A Delsarte–Yudin test of the axes through a regular simplex with 7 vertices as a ground state of 1/r² on ℝP⁵

N = 7 undirected axes in ℝ⁶ act as classical particles. Two at an angle θ have the distance r = sin θ. The energy E sums 1/r² over all 21 pairs, and E₀ is its minimum. The candidate is the axes through the vectors in ℝ⁷ with 1 entry 6 and 6 entries −1, normalized, in the hyperplane of zero sum.

Bounds are rounded outwards (lower ones down, upper ones up).

Each has squared length 42. Moving j of the positive entries, in C(1, j) C(6, j) ways, lowers the dot product by 49j, so the inner product of the unit vectors is 1 − (7/6)j. For axes these inner products are squared.

With t = cos²θ, a pair has f(t) = 1/(1 − t). The zonal polynomials of ℝP⁵ are P₁ = (6t − 1)/5, P₂ = (80t² − 48t + 3)/35, P₃ = (112t³ − 120t² + 30t − 1)/21, … Decimals are calculated from unrounded values, and then rounded.
t | partners n | f | P₁ | P₂ | P₃
1/36 | 6 | 36/35 | −1/6 | 4/81 | −107/8748
So E/N = ½ Σ n f = 108/35. The candidate's structure factors S_k = 1 + Σ n P_k are S₁ = 0, S₂ = 35/27, S₃ = 1351/1458, so it's a 1-design. Any configuration's S_k are sums of squares, and for h = Σ c_k P_k,
2E/N = 7c₀ − h(1) + Σ n (f − h) + Σ_(k≥1) c_k S_k.
A bound needs h ≤ f and c₁, c₂, … ≥ 0.

Equality needs h to touch f at the candidate's value of t, tangentially. That takes degree 1, which the design's strength covers. At t = 1/36, f = 36/35 and f′ = 1296/1225, so the tangent is h = 288/245 + (216/245) P₁. The slack f − h = (1296/1225)(t − 1/36)²/(1 − t) is nonnegative on [0, 1).

Hence E₀/N ≥ (7c₀ − h(1))/2 = (7 × 288/245 − 72/35)/2. Both slack sums vanish exactly on the candidate, so it is a ground state, and 3.085714 ≤ E₀/N ≤ 3.085715. Newton's products have no negative coefficient on P₁, P₂, …, so the proof works for every f with nonnegative derivatives: the candidate is universally optimal in Cohn and Kumar's sense.